Bounds from concavity in the Hubbard model on the square bilayer at n = 1

Spin-½ electrons move on an infinite two-dimensional lattice with sites A and B in each cell. Each cell's bonds, with the far end's cell offset in brackets, are of two types:
  α: A–A(1,0), B–B(1,0), A–A(0,1), B–B(0,1), with t = 1
  β (between the layers): A–B, with t = 0.5
Each site has five bonds.

  H = −Σ_bonds t T_ij + Σ_sites (U/2) q_i²,

with T_ij = Σ_σ (c†_iσ c_jσ + h.c.) and q_i = n_i − 1. Here U = 8. There is n = 1 electron per site, and e is the ground-state energy per site. Let x = 0.5 be the hopping on the β bonds. What do energy bounds at other values of x prove about w = ⟨∂H/∂x⟩ per site, in any ground state at x = 0.5?

Bounds on e and w are rounded outwards (lower ones down, upper ones up), and a tiny safety margin can shift even round values. Gaps come from the printed numbers.

Here w = −0.5⟨T_ij on β bonds⟩, averaged over equivalent terms. The ground state at x = 0.5 is a trial state at any other x, so e(x) ≤ e(0.5) + (x − 0.5)w. A lower bound at a larger x therefore limits w from below, and one at a smaller x from above.

Lower bounds come from Anderson's argument. In a symmetry-averaged state equivalent terms have equal means, so one cell of H has the same mean as any cluster operator h with the same total coefficient for each type of term. That mean is at least the lowest level of h over all particle numbers. All sites are equivalent. The coefficients are optimized on the sites A00 B00 A01 A10, and then on A00 A01 A02 A10 A11 B11 A12 A21, there with T_ij and S_i·S_j allowed on further pairs (S_i the spin at i), in 30 s a point. Sites are named by position, so B10 is site B of cell (1,0). Upper bounds are from mean-field states or strips in matrix-product states of bond dimension up to 64. The gap between the two is given relative to the energy that the upper bound gains over uncorrelated sites, filled at random so as to minimize just the on-site terms. These have energy 0.

At x = 0.5, with sites numbered from 1 as listed, the coefficients on four sites round to
  h = −4(T_13 + T_14)/2 − 0.5 T_12 + 6.91 q_1² − 0.01 q_2² + 1.1(q_3² + q_4²)/2.
With 0, 1, 2, … electrons the lowest levels are about 8.00, −0.01, −2.64, −2.960, −2.957, −2.960, −2.64, −0.01, 8.00. The proved minimum gives e ≥ −2.9597/2 ≥ −1.480. A separate certificate, not shown, has less rounded coefficients, and its own minimum over all particle numbers gives −1.479.

At x = 1, the coefficients on four sites round to
  h = −4(T_13 + T_14)/2 − T_12 + 7.06 q_1² − 0.03 q_2² + 0.97(q_3² + q_4²)/2.
The levels are about 8.00, −0.22, −2.88, −3.178, −3.179, −3.178, −2.88, −0.22, 8.00. The proved minimum gives e ≥ −3.1787/2 ≥ −1.590.

The table's other lower bounds, including all those on 8 sites, come from separate certificates that are not shown. Unless stated otherwise, what follows uses the better lower bound in each row.
x | lower bound, 4 sites | lower bound, 8 sites | upper bound | gap
0 | −1.442 | −0.728 | – | –
0.125 | −1.444 | −0.733 | – | –
0.25 | −1.451 | −0.746 | −0.472 | 58%
0.375 | −1.463 | −0.766 | – | –
0.5 | −1.479 | −0.793 | −0.491 | 62%
0.75 | −1.525 | −0.866 | – | –
1 | −1.590 | −0.957 | −0.569 | 68%
1.5 | −1.769 | −1.179 | – | –
2 | −2.001 | −1.443 | – | –

The chords from x = 0.5 are:
  to 0: w ≤ (−0.491 + 0.728)/0.5 ≤ 0.474
  to 0.125: w ≤ (−0.491 + 0.733)/0.375 ≤ 0.646
  to 0.25: w ≤ (−0.491 + 0.746)/0.25 ≤ 1.020
  to 0.375: w ≤ (−0.491 + 0.766)/0.125 ≤ 2.200
  to 0.75: w ≥ (−0.866 + 0.491)/0.25 ≥ −1.500
  to 1: w ≥ (−0.957 + 0.491)/0.5 ≥ −0.932
  to 1.5: w ≥ (−1.179 + 0.491) ≥ −0.688
  to 2: w ≥ (−1.443 + 0.491)/1.5 ≥ −0.635
So −0.635 ≤ w ≤ 0.474, from x = 2 and 0. The trial state has −0.103 (uncertified). With four sites the range is −1.007 to 1.902. The short chord to 0.75 is not the best, and over so small a step the gap 0.302 amounts to 1.2 in w.

At x = 0.25 the best chords go to 2 and 0: w ≥ (−1.443 + 0.472)/1.75 ≥ −0.555 and w ≤ (−0.472 + 0.728)/0.25 ≤ 1.024, against −0.052 in the trial state.
At x = 1 the best chords go to 2 and 0: w ≥ (−1.443 + 0.569) ≥ −0.874 and w ≤ (−0.569 + 0.728) ≤ 0.159, against −0.207 in the trial state.
These two ranges overlap, so they do not prove that w changes at all. Concavity also fills in the table: e(0.625) is at least the average of −0.793 and −0.866, so at least −0.830, and at most −0.491 + 0.125 × (0.474) ≤ −0.431.